The order of the low levels of LiH₂³⁺ (isosceles triangle with apex angle 150°, R = 1.25 bohr)

Two electrons move in the continuum around fixed nuclei: H(1) and H(2) are each a distance R from Li, at an angle of 150°, where R = 1.25. In atomic units Ĥ = h₁ + h₂ + 1/r₁₂, with h = −∇²/2 − 1/r_H(1) − 3/r_Li − 1/r_H(2). Energies omit the nuclear repulsion, 2·3/1.25 + 1/2.415 ≈ 5.214. The point group is C2v, with H(1) at (0, 1.21, −0.19), Li at (0, 0, 0.13) and H(2) at (0, −1.21, −0.19). Levels are numbered 1¹A₁, 2¹A₁, … in each sector. How much of their order can be proved?

Bounds are rounded outwards (lower ones down, upper ones up). Gaps come from the printed numbers.

The states of h below −0.61 are counted by the eigenvalues above 1 of its Birman–Schwinger kernel. Expanding that in 1950 Sturmians, with a bound on the rest, shows that eigenvalue number 31 is at most 0.938, so there are only 30: 13×a₁ + 7×b₂ + 7×b₁ + 3×a₂. Gaussian orbitals |i⟩ approximate those, and 6×a₁ + 3×b₂ + 3×b₁ + a₂ more allow for correlation. Bounds on their residuals prove h ≥ Σ eᵢ|i⟩⟨i| − 0.61(1 − P), where P projects on all 43. These are the main ones used below, with their radius about the centre of charge, their mean inverse distance from each kind of centre (which shows where they sit) and their e:

orbital | √⟨r²⟩ | ⟨1/r_H(1)⟩ | ⟨1/r_Li⟩ | e
1a₁ | 0.588 | 0.81 | 3.00 | −6.108
1b₂ | 1.37 | 1.02 | 0.91 | −2.901
2a₁ | 1.52 | 0.86 | 0.99 | −2.558
1b₁ | 1.47 | 0.63 | 0.90 | −2.311
3a₁ | 1.6 | 0.61 | 0.90 | −2.236
4a₁ | 2.1 | 0.64 | 0.58 | −1.542
2b₂ | 2.3 | 0.54 | 0.54 | −1.391
1a₂ | 2.4 | 0.52 | 0.52 | −1.363
3b₂ | 3.0 | 0.46 | 0.47 | −1.286
5a₁ | 2.6 | 0.42 | 0.49 | −1.245
2b₁ | 2.6 | 0.42 | 0.48 | −1.243
6a₁ | 3.2 | 0.40 | 0.48 | −1.198

Without repulsion a configuration has its bare energy, the sum of its e. A state with an electron outside P is only known to lie above −6.108 − 0.61 = −6.718, a ceiling on every bound from these orbitals. Bazley's projection restores part of the repulsion: by Cauchy–Schwarz, 1/r₁₂ is at least the operator that is (Q r₁₂ Q)⁻¹ on a set Q of configurations and 0 elsewhere, so that replacement lowers every level. Here Q holds all 1849 products, and the true Ĥ in the same space gives upper bounds (20 s). Each gap is relative to the level's distance below the one-electron ion at −6.106.

level | leading configuration (uncertified) | its bare energy | lower | upper | gap
1¹A₁ | (1a₁)² 97% | −6.108 − 6.108 = −12.216 | −10.612 | −10.484 | 2.9%
1³B₂ | 1a₁ 1b₂ 98% | −6.108 − 2.901 = −9.009 | −8.254 | −8.240 | 0.66%
1¹B₂ | 1a₁ 1b₂ 96% | −6.108 − 2.901 = −9.009 | −8.154 | −8.122 | 1.6%
1³A₁ | 1a₁ 2a₁ 96% | −6.108 − 2.558 = −8.666 | −7.978 | −7.965 | 0.70%
2¹A₁ | 1a₁ 2a₁ 91% | −6.108 − 2.558 = −8.666 | −7.843 | −7.792 | 3.0%
1³B₁ | 1a₁ 1b₁ 96% | −6.108 − 2.311 = −8.419 | −7.692 | −7.679 | 0.83%
2³A₁ | 1a₁ 3a₁ 94% | −6.108 − 2.236 = −8.344 | −7.650 | −7.638 | 0.78%
1¹B₁ | 1a₁ 1b₁ 92% | −6.108 − 2.311 = −8.419 | −7.617 | −7.591 | 1.8%
3¹A₁ | 1a₁ 3a₁ 91% | −6.108 − 2.236 = −8.344 | −7.570 | −7.542 | 1.9%
3³A₁ | 1a₁ 4a₁ 93% | −6.108 − 1.542 = −7.650 | −7.137 | −7.125 | 1.2%
4¹A₁ | 1a₁ 4a₁ 92% | −6.108 − 1.542 = −7.650 | −7.133 | −7.119 | 1.4%
2³B₂ | 1a₁ 2b₂ 92% | −6.108 − 1.391 = −7.499 | −7.022 | −7.009 | 1.4%
2¹B₂ | 1a₁ 2b₂ 88% | −6.108 − 1.391 = −7.499 | −7.018 | −7.004 | 1.6%
1³A₂ | 1a₁ 1a₂ 93% | −6.108 − 1.363 = −7.471 | −7.008 | −6.996 | 1.3%
1¹A₂ | 1a₁ 1a₂ 93% | −6.108 − 1.363 = −7.471 | −7.006 | −6.993 | 1.5%
3³B₂ | 1a₁ 3b₂ 91% | −6.108 − 1.286 = −7.394 | −6.996 | −6.983 | 1.5%
3¹B₂ | 1a₁ 3b₂ 81% | −6.108 − 1.286 = −7.394 | −6.974 | −6.952 | 2.6%
4³A₁ | 1a₁ 6a₁ 52% | −6.108 − 1.198 = −7.306 | −6.936 | −6.923 | 1.6%
2³B₁ | 1a₁ 2b₁ 91% | −6.108 − 1.243 = −7.351 | −6.924 | −6.912 | 1.5%
5¹A₁ | 1a₁ 5a₁ 88% | −6.108 − 1.245 = −7.353 | −6.922 | −6.909 | 1.6%
2¹B₁ | 1a₁ 2b₁ 90% | −6.108 − 1.243 = −7.351 | −6.921 | −6.909 | 1.5%
5³A₁ | 1a₁ 5a₁ 56% | −6.108 − 1.245 = −7.353 | −6.921 | −6.909 | 1.5%

The same calculation puts every other level at −6.901 or above, so exactly 11·1 + 11·3 = 44 states lie lower, counting each level's spin and spatial degeneracy. The proved order is 1¹A₁ < 1³B₂ < 1¹B₂ < 1³A₁ < 2¹A₁ < 1³B₁ < 2³A₁ < 1¹B₁ < 3¹A₁ < {3³A₁, 4¹A₁} < {2³B₂, 2¹B₂, 1³A₂, 1¹A₂, 3³B₂} < 3¹B₂ < {4³A₁, 2³B₁, 5¹A₁, 2¹B₁, 5³A₁}, with chains of overlapping enclosures in braces. Within braces, 2³B₂ lies below 1³A₂, 1¹A₂ and 3³B₂; 2¹B₂ lies below 3³B₂; 4³A₁ lies below 5¹A₁, 2¹B₁ and 5³A₁. Repulsion puts 2³A₁ below 1¹B₁, although 1a₁ 3a₁ starts 0.075 above 1a₁ 1b₁.

Separate Temple–Lehmann bounds with correlated Gaussians narrow 1¹A₁ to [−10.4939669, −10.4939518], 1³B₂ to [−8.2428904, −8.2428628], 2¹A₁ to [−7.80309, −7.80240] and 3¹A₁ to [−7.5486, −7.5473].

Where one configuration makes up at least half of both a triplet and a singlet of the same symmetry, the best of these enclosures test Hund's rule. The means are those of the pure configuration in each spin:

configuration | levels | ⟨r₁₂⟩ | ⟨1/r₁₂⟩ | singlet − triplet | lower level
1a₁ 1b₂ | 1³B₂, 1¹B₂ | 1.46, 1.32 | 0.798, 0.967 | [0.0888628, 0.1208904] | triplet
1a₁ 2a₁ | 1³A₁, 2¹A₁ | 1.58, 1.50 | 0.735, 0.943 | [0.16191, 0.17560] | triplet
1a₁ 1b₁ | 1³B₁, 1¹B₁ | 1.51, 1.39 | 0.787, 0.938 | [0.062, 0.101] | triplet
1a₁ 3a₁ | 2³A₁, 3¹A₁ | 1.60, 1.51 | 0.743, 0.901 | [0.0894, 0.1027] | triplet
1a₁ 4a₁ | 3³A₁, 4¹A₁ | 2.08, 2.07 | 0.561, 0.579 | [−0.008, 0.018] | undecided
1a₁ 2b₂ | 2³B₂, 2¹B₂ | 2.23, 2.22 | 0.529, 0.546 | [−0.009, 0.018] | undecided
1a₁ 1a₂ | 1³A₂, 1¹A₂ | 2.28, 2.27 | 0.511, 0.520 | [−0.010, 0.015] | undecided
1a₁ 3b₂ | 3³B₂, 3¹B₂ | 2.84, 2.82 | 0.439, 0.484 | [0.009, 0.044] | triplet
1a₁ 2b₁ | 2³B₁, 2¹B₁ | 2.46, 2.46 | 0.476, 0.484 | [−0.009, 0.015] | undecided
1a₁ 5a₁ | 5³A₁, 5¹A₁ | 2.48, 2.48 | 0.475, 0.486 | [−0.013, 0.012] | undecided